Weighted clusters for the spin-1 XXZ model with single-ion anisotropy on a modulated square lattice, J = (1, −0.5, 0.5), Δ = 2, D = −1

Spins 1 sit on an infinite square lattice with a periodic pattern of couplings. Its 2D cell has eight sites (A1 to A4, B1 to B4), and B2(−1,0) is B2 shifted by (−1,0) cells. Each cell's 16 bonds form three symmetry classes:
class 1, J₁ = 1: A1–A2, A1–A4, A2–A3, A3–A4 (making squares)
class 2, J₂ = −0.5: A1–B2(−1,0), A1–B3, A2–B1, A2–B4(0,−1), A3–B2, A3–B3(1,0), A4–B1(0,1), A4–B4 (making squares)
class 3, J₃ = 0.5: B1–B2(−1,−1), B1–B3, B2–B4, B3–B4(−1,−1) (making squares)
H = Σ J (SˣᵢSˣⱼ + SʸᵢSʸⱼ + Δ SᶻᵢSᶻⱼ) + D Σ (Sᶻᵢ)² counts each bond once, with Δ = 2, D = −1 and ħ = 1. Bound the ground-state energy per site, e.

Bounds are rounded outwards (lower ones down, upper ones up), and the levels in the term-by-term sum down. Gaps and percentages come from the printed numbers.

Let t₁, t₂, t₃ be the means of ⟨SˣSˣ + SʸSʸ⟩ over each class, z₁, z₂, z₃ those of ⟨SᶻSᶻ⟩ over each class and q(A), q(B) those of ⟨(Sᶻ)²⟩ over each letter's sites. Then e = 0.5 t₁ − 0.5 t₂ + 0.25 t₃ + z₁ − z₂ + 0.5 z₃ − 0.5 q(A) − 0.5 q(B). One bond splits by its total Sᶻ, with levels −1 ± √3, −2, −1, 1, 2 in class 1; 0.5 ± √0.75, 1, 0.5, −0.5, −1 in class 2; −0.5 ± √0.75, −1, −0.5, 0.5, 1 in class 3. (Sᶻ)² is 0 or 1. Term by term, e ≥ −(1/2) × 2.7321 − 2 × 1 − (1/2) × 1.3661 = −4.0491.

Any state bounds e from above. These repeat a unit along the given cell vectors, perhaps with commuting or disjoint gates on top, so that interval arithmetic can evaluate them on the infinite lattice.
optimized unit | repeated by | e ≤
eight unentangled spins | (1,0) (0,1) | −3.5 + 10⁻⁶
two 8-site clusters | (1,1) (1,−1) | −3.5564
one 8-site cluster joined by two 3-site and one 2-site gate | (1,0) (0,1) | −3.5565

For Anderson's cluster bound, spread one cell's total couplings, 4 for t₁, −4 for t₂, 2 for t₃, 8 for z₁, −8 for z₂, 4 for z₃, −4 for q(A) and −4 for q(B), over the matching terms in a cluster, to make an operator W. Averaged over its symmetry copies, ⟨W⟩ = 8e in the ground state, so e ≥ λ/8 for its lowest eigenvalue λ. The weights can be tuned, and other terms added with weights that cancel over equivalent places, since neither changes that average. These are five of 33 clusters tried with tuned weights, each the best trade-off of bound and simplicity in its size range, except IV, picked as a weaker contrast:
I, a class-2 bond with three of its six neighbours: A1, B2(−1,0), A4, B1(0,1), A2
II, a square with two of its eight neighbours: A1, A2, B1, B3, A3, A4
III, a class-2 bond with five of its six neighbours: A1, B2(−1,0), A4, B1(0,1), A3(−1,0), A2, B4(−1,0)
IV, A1 with its four neighbours and two further sites: A1, A2, A4, B3, B2(−1,0), B4(−1,0), B4(−1,−1)
V, a class-2 bond with its six neighbours and one further site: A1, B2(−1,0), A3(−1,0), B3, A4, B1(0,1), A2, B4(−1,0), A3

The table has certified lower bounds on e, with the number of free weights in brackets. The gap is from a row's best bound to the best trial state's energy, relative to 2.8898, that state's depth below the infinite-temperature energy −2/3.
cluster | sites | bonds by class | equal weights | tuned weights | added pair terms | added three-site terms | gap | seconds
I | 5 | 2+2+1 | −3.5964 | −3.5771 (7) | −3.5771 (12) | −3.5770 (28) | 0.71% | 0.7
II | 6 | 4+2+1 | −3.5794 | −3.5769 (5) | −3.5768 (7) | −3.5768 (16) | 0.70% | 0.9
III | 7 | 2+3+2 | −3.5938 | −3.5587 (13) | −3.5583 (29) | −3.5583 (86) | 0.062% | 24
IV | 7 | 2+2+2 | −3.5883 | −3.5765 (2) | none free | none free | 0.69% | 1
V | 9 | 4+5+2 | −3.5794 | −3.5582 (23) | −3.5576 (64) | not run | 0.038% | 61
On V, tuned weights close 93% of the gap from −3.5794 and added pair terms 2.6%.

Number the sites of I from 1 to 5. Each row's terms share its weight evenly.
for | terms | equal weight | mean in a ground state of that W | tuned weight
t₁ | 1–3 | 2 | −0.229 | 1.78
t₁ | 1–5 | 2 | −0.282 | 2.22
t₂ | 1–2 | −2 | 0.018 | −3.98
t₂ | 3–4 | −2 | 0.012 | −0.02
t₃ | 2–4 | 2 | −0.267 | 2
z₁ | 1–3 | 4 | −0.966 | 6.37
z₁ | 1–5 | 4 | −0.967 | 1.63
z₂ | 1–2 | −4 | 0.948 | −11.98
z₂ | 3–4 | −4 | 0.968 | 3.98
z₃ | 2–4 | 4 | −0.981 | 4
q(A) | 1 | −4/3 | 0.968 | −7.48
q(A) | 3 | −4/3 | 0.986 | 2.12
q(A) | 5 | −4/3 | 0.980 | 1.36
q(B) | 2 | −2 | 0.982 | −3.36
q(B) | 4 | −2 | 0.982 | −0.64
Equal weights let t₁ be −0.282 on 1–5 but −0.229 on the equivalent 1–3. Tuning gives these two terms the weights 2.2 and 1.8, and both means become −0.182 in a mixture of the tuned W's lowest states. For total Sᶻ = 0, 1, 2, 3, 4, W's lowest levels are −28.6197, −28.6166, −28.0006, −24.8308, −16.6088, and no other sector goes below the least of them. With these rounded weights, interval Cholesky factorization proves W ≥ −28.6197, so e ≥ −3.5775. The table's −3.5771 comes from a separate certificate, with the weights tuned to seven decimals.

The best lower bound is the table's entry for V with added pair terms, whose certificate isn't printed. So −3.5576 ≤ e ≤ −3.5565. Diagonalizing 8 sites with periods (1,0) (0,1) gives an uncertified −3.5581, which the lower bound rules out for the infinite lattice.

Retuning cluster III, without added terms, at other values of D gives these bounds, beside some of its uncertified means:
D | e ≥ | q(A) | q(B)
−1.75 | −4.3011 | 0.99 | 0.99
−1.5 | −4.0534 | 0.99 | 0.99
−1.25 | −3.8059 | 0.99 | 0.99
−0.75 | −3.3118 | 0.98 | 0.99
−0.5 | −3.0652 | 0.98 | 0.99
0 | −2.5737 | 0.98 | 0.99
Used as a trial state at another D, the original ground state has energy e + (0.5 q(A) + 0.5 q(B))(D + 1), which can't be below that row's bound. Since e ≤ −3.5565, D = 0 gives 0.5 q(A) + 0.5 q(B) ≥ (−2.5737 + 3.5565)/1 ≥ 0.982 and D = −1.75 gives 0.5 q(A) + 0.5 q(B) ≤ (−4.3011 + 3.5565)/(−0.75) ≤ 0.993.